Quantum Max Cut on a graph with 12 vertices and 18 edges, with weights

On 12 qubits, hᵢⱼ = (1 − SWAPᵢⱼ)/2 projects on a singlet. Bound the top eigenvalue λ of Σ w hᵢⱼ over the 18 edges:
w = 3 on 7–10, 8–9
w = 2 on 1–2, 3–4, 3–11, 4–6, 5–6, 7–8, 10–12
w = 1 on 1–4, 2–3, 2–5, 4–5, 6–7, 8–12, 9–10, 10–11, 11–12

Bounds are rounded outwards (lower ones down, upper ones up). Percentages come from the printed bounds, and the share of λ that the matching achieves is rounded down.

Any state's score bounds λ from below. A maximum cut, {1,3,5,7,9,12} | {2,4,6,8,10,11}, misses 4–6, 10–11, and scores 26/2 as a product state. Singlets on the matching 1–2, 3–4, 5–6, 7–10, 8–9, 11–12 leave 1/4 on the other edges, and score 13 + 16/4 = 17.

From above, a star of d edges has Σh ≤ (d+1)/2, so the positive parts of 2⟨h⟩ − 1 form a fractional matching. Its dual, yᵢ + yⱼ ≥ w with y = 3 on {8,10}, 3/2 on {1,3,6} and 1/2 on {2,4,5,11,12} (0 elsewhere), gives λ ≤ (29 + 13)/2 = 21.

Squares of Hermitian operators are nonnegative, and expand by h² = h and {hᵢⱼ, hᵢₖ} = (hᵢⱼ + hᵢₖ − hⱼₖ)/2.
  (7 − 5h₁,₂ − 4h₁,₄)² = 49 − 35h₁,₂ − 30h₁,₄ − 10h₂,₄, weight 2
  (6 − 4h₁,₂ − h₂,₃ − 3h₂,₅)² = 36 − 24h₁,₂ − 7.5h₂,₃ − 19.5h₂,₅ − 2h₁,₃ − 6h₁,₅ − 1.5h₃,₅, weight 5
  (6 − h₂,₃ − 3h₃,₄ − 4h₃,₁₁)² = 36 − 7.5h₂,₃ − 19.5h₃,₄ − 24h₃,₁₁ − 1.5h₂,₄ − 2h₂,₁₁ − 6h₄,₁₁, weight 8
  (2 − (h₁,₄ + h₃,₄ + h₄,₆))² = 4 − 2(h₁,₄ + h₃,₄ + h₄,₆) − 0.5(h₁,₃ + h₁,₆ + h₃,₆), weight 18
  (9 − 4h₄,₆ − 6h₅,₆ − 3h₆,₇)² = 81 − 38h₄,₆ − 51h₅,₆ − 30h₆,₇ − 12h₄,₅ − 6h₄,₇ − 9h₅,₇, weight 2
  (5 − 2h₆,₇ − h₇,₈ − 4h₇,₁₀)² = 25 − 11h₆,₇ − 6h₇,₈ − 18h₇,₁₀ − h₆,₈ − 4h₆,₁₀ − 2h₈,₁₀, weight 3
  (5 − 2h₇,₈ − 4h₈,₉ − h₈,₁₂)² = 25 − 11h₇,₈ − 18h₈,₉ − 6h₈,₁₂ − 4h₇,₉ − h₇,₁₂ − 2h₉,₁₂, weight 16
  (4 − 3h₇,₁₀ − (h₉,₁₀ + h₁₀,₁₂))² = 16 − 12h₇,₁₀ − 5(h₉,₁₀ + h₁₀,₁₂) − 1.5(h₇,₉ + h₇,₁₂) − 0.5h₉,₁₂, weight 19
  (3 − 2(h₄,₅ + h₄,₆ + h₅,₆))² = 9 − 6(h₄,₅ + h₄,₆ + h₅,₆), weight 13
  (3 − 2(h₁₀,₁₁ + h₁₀,₁₂ + h₁₁,₁₂))² = 9 − 6(h₁₀,₁₁ + h₁₀,₁₂ + h₁₁,₁₂), weight 16
The weighted sum is ≥ 0, with constant 2×49 + 5×36 + 8×36 + 18×4 + 2×81 + 3×25 + 16×25 + 19×16 + 13×9 + 16×9 = 1840. Dropping non-edges, each coefficient of −h should reach 96w:
  1–2: 2×35 + 5×24 = 190, short by 2
  1–4: 2×30 + 18×2 = 96
  2–3: 5×7.5 + 8×7.5 = 97.5
  2–5: 5×19.5 = 97.5
  3–4: 8×19.5 + 18×2 = 192
  3–11: 8×24 = 192
  4–5: 2×12 + 13×6 = 102
  4–6: 18×2 + 2×38 + 13×6 = 190, short by 2
  5–6: 2×51 + 13×6 = 180, short by 12
  6–7: 2×30 + 3×11 = 93, short by 3
  7–8: 3×6 + 16×11 = 194
  7–10: 3×18 + 19×12 = 282, short by 6
  8–9: 16×18 = 288
  8–12: 16×6 = 96
  9–10: 19×5 = 95, short by 1
  10–11: 16×6 = 96
  10–12: 19×5 + 16×6 = 191, short by 1
  11–12: 16×6 = 96
Since h ≤ 1, λ ≤ (1840 + 27)/96 < 19.4480.

Diagonalization certifies 18.2317 ≤ λ ≤ 18.2318. Measured from the lower end, the stars are 15% off and these squares 6.7%. At level k of a hierarchy, a semidefinite program finds the best sum of squares of degree-k polynomials in Paulis or swaps:
  Pauli level 1 (66 moments): λ ≤ 25.5501, 40% off
  swap level 1 (1551 moments, 1 s): λ ≤ 18.4439, 1.2% off
  Pauli level 2 (1551 moments, 2 s): λ ≤ 18.2670, 0.19% off

Uncertified ⟨h⟩ at swap level 1 (in brackets, the top eigenstate): 0.90 (0.92) on 1–2, 0.49 (0.49) on 1–4, 0.45 (0.45) on 2–3, 0.43 (0.32) on 2–5, 0.75 (0.79) on 3–4, 0.68 (0.64) on 3–11, 0.19 (0.19) on 4–5, 0.49 (0.32) on 4–6, 0.82 (0.98) on 5–6, 0.47 (0.32) on 6–7, 0.52 (0.52) on 7–8, 0.83 (0.87) on 7–10, 0.89 (0.90) on 8–9, 0.44 (0.42) on 8–12, 0.50 (0.50) on 9–10, 0.16 (0.13) on 10–11, 0.55 (0.49) on 10–12, 0.73 (0.78) on 11–12. The relaxation puts 17.569 on the 55 pairs within {1,2,3,4,6…12}, where a total spin ≥ 1/2 allows (11 − 1)(11 + 3)/8 = 17.5. That constraint alone gives 18.4383, closing 3% of the gap.

By the printed squares alone, the matching achieves 17/19.4480 ≥ 87.4% of λ.